An acceptor in a cubic valence band

The Luttinger parameters are γ₁ = 1, γ₂ = 0.05 and γ₃ = 0.1. With spin-3/2 matrices J, in effective atomic units, H = 0.5625p² − 0.05Σ_a p_a²J_a² − 0.1Σ_(a<b) p_ap_b(J_aJ_b + J_bJ_a) − 1/r. Enclose E, the lowest level with F_z = L_z + J_z ≡ 3/2 mod 4 and even parity, in the 3D continuum.

Bounds, including intermediate ones, are rounded outwards (lower ones down, upper ones up). Gaps and percentages come from the printed numbers.

The bands' inverse masses are 0.9 and 1.1 along [001], and 0.8 and 1.2 along [111]. The kinetic energy is ½p·Gp for a 12×12 matrix G, whose symmetric choice has eigenvalues 0.6697 (×4), 1.030 (×4), 1.2 (×2) and 1.4 (×2). The momenta commute, so −0.02iε_abc J_c + 0.07iε_abc J_c³ can be added to G_ab for free, which makes them 0.7920 (×4), 0.8043 (×4), 1.09875 (×2) and 1.70875 (×2).

The kinetic energy is at least 0.3955p², and the sector's lowest Coulomb level has n = 1, so E ≥ −1/(2·0.791·1²) ≥ −0.6322. From above, the trial function e^(−λr) with nℓ, m, spin = 1s, 0, 3/2 has ⟨H⟩ = 0.5λ² − λ, and λ = 1 gives E ≤ −0.5.

To prove E ≥ ε, show that H − ε has no negative eigenvalue. For a share t of the kinetic energy, write H − ε = [t(p² + λ²)/2 − 1/r] + W. The bracket is diagonal in the Sturmians, which are Coulomb functions with the common exponent λ and ⟨1/r⟩ = 1. Its entries are tλn − 1, with n = radial nodes + ℓ + 1, so only the first few are negative. W is a sum of squares ‖Xψ‖². Projecting each Xψ on a few Sturmians can only lower it, and leaves a finite matrix (Bazley–Fox).

Take t = 0.79, λ = 1.2 and ε = −0.5689, so that W = ½p·(G − 0.79)p + 0.0001. Drop the last term, which is positive. Let c₁ to c₈ be ψ's coefficients on (nℓ, m, spin) = (1s, 0, 3/2), (2s, 0, 3/2), (3s, 0, 3/2), (3d, 2, −1/2), (3d, 1, 1/2), (3d, 0, 3/2), (3d, −1, −3/2), (3d, −2, −1/2). The bracket is nonnegative on all others, and on these it gives
  −0.052c₁² + 0.896c₂² + 1.844c₃² + 1.844c₄² + 1.844c₅² + 1.844c₆² + 1.844c₇² + 1.844c₈².
Projected on n ≤ 2, the term in p·(G − t)p adds
  0.09450(c₁ − (√3/3)c₃ + (10√3/21)c₄ − (40√3/63)c₅ + (10√6/63)c₆ − (10√3/63)c₈)²
  + 0.03096(c₄ − (4/17)c₅ + 1.077c₆ + 0.6920c₈)²
  + 0.02538(c₅ + 1.003c₆ − 1.024c₇ − 0.9273c₈)²
  + 0.02031(c₆ − 0.6167c₇ − 0.5212c₈)²
  + 0.01480(c₇ + 1.354c₈)²
  + 0.02030(c₈)².
The sum has the diagonal 0.0425, 0.896, 1.88, 1.94, 1.99, 1.94, 1.89, 1.94. Eliminating c₈ down to c₁ gives the pivots 1.94, 1.89, 1.94, 1.98, 1.93, 1.87, 0.896, 0.032. With no negative pivots, E ≥ −0.5689.

Now every square is projected on n ≤ N + 1 and ℓ ≤ max ℓ + 1. The upper bound is Rayleigh–Ritz's on n ≤ N, with its own λ, and both are checked in interval arithmetic.
N | max ℓ | functions | λ | t | lower | upper | gap/binding | seconds, given λ
1 | 0 | 1 | 1.2 | 0.74 | −0.542 | −0.500 | 0.082 | 0.05
2 | 1 | 2 | 1.1 | 0.79 | −0.524 | −0.500 | 0.047 | 0.05
3 | 2 | 8 | 1.1 | 0.79 | −0.5183 | −0.5118 | 0.013 | 0.06
5 | 4 | 29 | 1.1 | 0.79 | −0.5149 | −0.51279 | 0.0041 | 0.06
7 | 5 | 59 | 1.1 | 0.79 | −0.51382 | −0.512930 | 0.0017 | 0.06
10 | 6 | 156 | 1.1 | 0.79 | −0.51332 | −0.512952 | 7.2e-4 | 0.1
14 | 7 | 268 | 1.1 | 0.79 | −0.51312 | −0.512961 | 3.1e-4 | 0.3
20 | 8 | 640 | 1.1 | 0.79 | −0.513021 | −0.512962 | 1.2e-4 | 1
The binding energy obeys 0.512962 ≤ −E ≤ 0.513021, and relative gaps use its lower end. The earlier lower bounds fall short of the best upper one by 23% (G's least eigenvalue) and 11% (the worked projection).

Keeping only the lowest angular momenta, at N = 14 and the same λ, with t searched afresh:
max ℓ | its weight in ψ at N = 20 (uncertified) | lower | upper
0 | 0.9880 | −0.5144 | −0.499
2 | 0.0119 | −0.51312 | −0.512935
4 | 1.5e-5 | −0.51312 | −0.512960

The best Ritz function's moments (uncertified), with the first trial's in brackets, are ⟨1/r⟩ ≈ 1.03 (1.00), ⟨r⟩ ≈ 1.47 (1.50), ⟨p²⟩ ≈ 1.08 (1.00), ⟨J_z⟩ ≈ 1.48 (1.50) and ⟨J_z²⟩ ≈ 2.23 (2.25).

Other levels, bounded the same way:
sector | level | lower | upper | level − E ≥ | ≤
F_z ≡ 1/2 mod 4, even | 1 | −0.51316 | −0.51296 | −0.00020 | 0.00007
F_z ≡ 3/2 mod 4, odd | 1 | −0.14577 | −0.14576 | 0.36719 | 0.36727
F_z ≡ 1/2 mod 4, odd | 1 | −0.14577 | −0.14576 | 0.36719 | 0.36727

Varying a factor on γ₂ and γ₃:
factor | binding at least | at most
0.3 | 0.50113 | 0.50118
0.6 | 0.50457 | 0.50476
0.9 | 0.51043 | 0.51063
1 | 0.51296 | 0.51303